Onsager's bound for 65 ions in a round harmonic trap

65 classical point ions move in three dimensions: 20 of kind A (charge q = 3, stiffness s = 1), 25 of kind B (charge q = 1, stiffness s = 2) and 20 of kind C (charge q = 2, stiffness s = 3). A pair at distance r has the energy qq′/r, and the trap gives each particle qsρ²/2, where ρ is its distance from the centre. A charge 4 of the same sign is fixed at the centre. Enclose the lowest energy E₀.

Bounds are rounded outwards (lower ones down, upper ones up). Percentage gaps come from the printed bounds.

Onsager's idea is to smear each charge over a ball of radius a. By Newton's theorem that can only lower the repulsions, and it adds the self-energy 3q²/(5a). The result is a charged fluid, whose energy is convex in its density, so it can't lie below the fluid's equilibrium.

The fluid. A layer that encloses the charge y balances at ρ³ = y/s, and adds (3/2)(sy²)^(1/3) per unit charge, whose integral is 0.9(sy⁵)^(1/3). Stiffer kinds lie inside, with empty gaps between them.
kind | y | ρ | energy
C | 4 to 44 | 1.101 to 2.448 | 698.74
B | 44 to 69 | 2.802 to 3.255 | 694.40
A | 69 to 129 | 4.102 to 5.053 | 1919.40
The total is 3312.54.

Smearing also raises a particle's trap energy by (3/10)qsa². The two costs are least at a³ = q/s, when the ball has the fluid's density, and then total 0.9q²/a. The table uses the unrounded a.
kind | a | cost each | cost in all
A | 1.4422 | 5.61623 | 112.32
B | 0.7937 | 1.13393 | 28.35
C | 0.8736 | 4.12097 | 82.42
Subtracting 223.09 gives E₀ ≥ 3089.4.

The best of 300 numerical descents gives 3089.4 ≤ E₀ ≤ 3116.8. Its particles lie at these ρ:
kind | fluid | crystal | 2a | median distance to the nearest particle of any kind
A | 4.10–5.05 | 20 at 4.47–4.50 | 2.88 | 2.30
B | 2.80–3.26 | 25 at 3.00–3.03 | 1.59 | 1.60
C | 1.10–2.45 | 20 at 1.83–1.90 | 1.75 | 1.42

Overlapping balls account for 0.6% of the gap (uncertified, from unrounded values): 6 AB pairs within 2.24, the closest at 2.21 (under 0.1%); 40 BC pairs within 1.67, the closest at 1.56 (under 0.1%) and 45 CC pairs within 1.75, the closest at 1.38 (0.6%). The rest is the smeared crystal's energy above the fluid's. Relative to the correlation energy, 195.7, by which the crystal undercuts the 3312.54 of the fluid, the gap is 14%. Other shapes, each at its best size, do no better:
smearing | lower bound | gap
hollow spheres | 3078.3 | 20%
Gaussian clouds | 3081.8 | 18%
balls of one radius, 1.074 | 3073.7 | 22%

By the virial theorem the trap holds a third of E₀, so in any ground state its energy is between 1029.8 and 1039.0.